Bottom of the lowest band, from local energies, in a rectangular lattice with plane group p2mg

A particle in the infinite continuum has H = −∇² + V, where

V = 0.8 C₁ + C₂ − 0.5 C₃
C₁ = cos y
C₂ = sin x sin y
C₃ = cos 2y

The coordinates are the phases bᵢ·r of the cell's reciprocal basis, so ∇² = ∂x² + 0.5∂y², with energies in units of ħ²b₁²/2m. Reciprocal vectors G = (h, j) have integer entries, and |G|² = h² + 0.5j². Bound the least energy E₀, which is measured from V's mean.

Bounds are rounded outwards (lower ones down, upper ones up). Percentages come from the printed numbers.

Term by term V ≥ −(0.8×1 + 1×1 + 0.5×1) = −2.3, and subdividing the cell proves V ≥ v = −1.48. To improve on E₀ ≥ −1.48, write H = (∇ + ∇S)†·(∇ + ∇S) + ε, with S real and periodic. Here ε = V + ∇²S − |∇S|² is the local energy of exp(−S). The first term is nonnegative and annihilates exp(−S), so min ε ≤ E₀ ≤ max ε (Barta).

Build S from C₁, C₂ and C₃. Each symmetrized wave C below has −∇²C = tC, so its coefficient in ∇Cᵢ·∇Cⱼ is that in CᵢCⱼ times (tᵢ + tⱼ − t)/2.

wave | t | size at most
C₁ | 0.5 | 1
C₂ | 1.5 | 1
C₃ | 2 | 1
C₄ = sin x sin 2y | 3 | 1
C₅ = cos 2x | 4 | 1
C₆ = cos 3y | 4.5 | 1
C₇ = sin x sin 3y | 5.5 | 1
C₈ = cos 2x cos 2y | 6 | 1
C₉ = cos 4y | 8 | 1

C₁² = 1/2 + (1/2) C₃, so |∇C₁|² = 1/4 − (1/4) C₃
C₁C₂ = (1/2) C₄, so ∇C₁·∇C₂ = −(1/4) C₄
C₁C₃ = (1/2) C₁ + (1/2) C₆, so ∇C₁·∇C₃ = (1/2) C₁ − (1/2) C₆
C₂² = 1/4 − (1/4) C₃ − (1/4) C₅ + (1/4) C₈, so |∇C₂|² = 3/8 − (1/8) C₃ + (1/8) C₅ − (3/8) C₈
C₂C₃ = −(1/2) C₂ + (1/2) C₇, so ∇C₂·∇C₃ = −(1/2) C₂ − (1/2) C₇
C₃² = 1/2 + (1/2) C₉, so |∇C₃|² = 1 − C₉

For S = s₁C₁ + s₂C₂ + s₃C₃, ε has mean −0.25 s₁² − 0.375 s₂² − s₃², and its terms include C₁ times 0.8 − 0.5 s₁ − s₁s₃, C₂ times 1 − 1.5 s₂ + s₂s₃ and C₃ times −0.5 − 2 s₃ + 0.25 s₁² + 0.125 s₂².

The coefficients 1.6, 2/3 and −0.25 would make ∇²S cancel V. Tuned for a term-by-term estimate, S = 0.57 C₂ − 0.23 C₃ gives
ε = −0.1747375 + 0.8 C₁ + 0.0139 C₂ + 0.0006125 C₃ − 0.0406125 C₅ − 0.1311 C₇ + 0.1218375 C₈ + 0.0529 C₉.
The waves add up to at most 1.1610 in size, so E₀ ≥ −1.336.

Tuned for the true minimum, S = 1.1 C₁ + 0.37 C₂ − 0.06 C₃ gives
ε = −0.3574375 + 0.316 C₁ + 0.4228 C₂ − 0.0603875 C₃ + 0.2035 C₄ − 0.0171125 C₅ − 0.066 C₆ − 0.0222 C₇ + 0.0513375 C₈ + 0.0036 C₉.
At (π/2, π), ε ≈ −0.698, and subdivision proves −0.704 ≤ ε ≤ 0.49 everywhere.

Since min ε is concave in S, it can be maximized numerically, and then proved by subdivision. The listed waves join S in order of their terms' sizes in the last ε above. The shortfall is measured from the upper end of −0.636623 ≤ E₀ ≤ −0.636622, which Ritz's method and a Schur complement give in 489 fully symmetric functions (the ground state is positive, so it has that symmetry).

waves in S | rounded coefficients of C₁, C₂, C₃ | E₀ ≥ | relative shortfall | time
C₁, C₂ and C₃ | 1.1, 0.37, −0.05 | −0.7019 | 10% | 34 ms
+ C₄, C₆ | 1.3, 0.45, −0.03 | −0.6738 | 5.8% | 43 ms
+ C₅, C₇, C₈, C₉ | 1.3, 0.49, −0.02 | −0.6455 | 1.4% | 0.1 s
+ 9 more from the previous row's ε | 1.4, 0.54, −0.005 | −0.63761 | 0.16% | 0.5 s
+ 18 more from the previous row's ε | 1.4, 0.55, 0.01 | −0.63677 | 0.023% | 1.9 s

Add one wave to C₁, C₂ and C₃ and optimize again. C₄ with a rounded coefficient of 0.035 gives E₀ ≥ −0.6742 (removing 42% of the shortfall), C₅ with 0.0078 gives −0.6807 (32%), C₆ with 0.0054 gives −0.6974 (6.9%), C₇ with −0.0075 gives −0.6796 (34%), C₈ with 0.0068 gives −0.6922 (15%) and C₉ with −0.0014 gives −0.6970 (7.5%).

Second-order perturbation theory gives −0.8²×(1/2)/0.5 − 1²×(1/4)/1.5 − 0.5²×(1/2)/2 ≈ −0.8692, which is provably too low, by about 37% of |E₀|.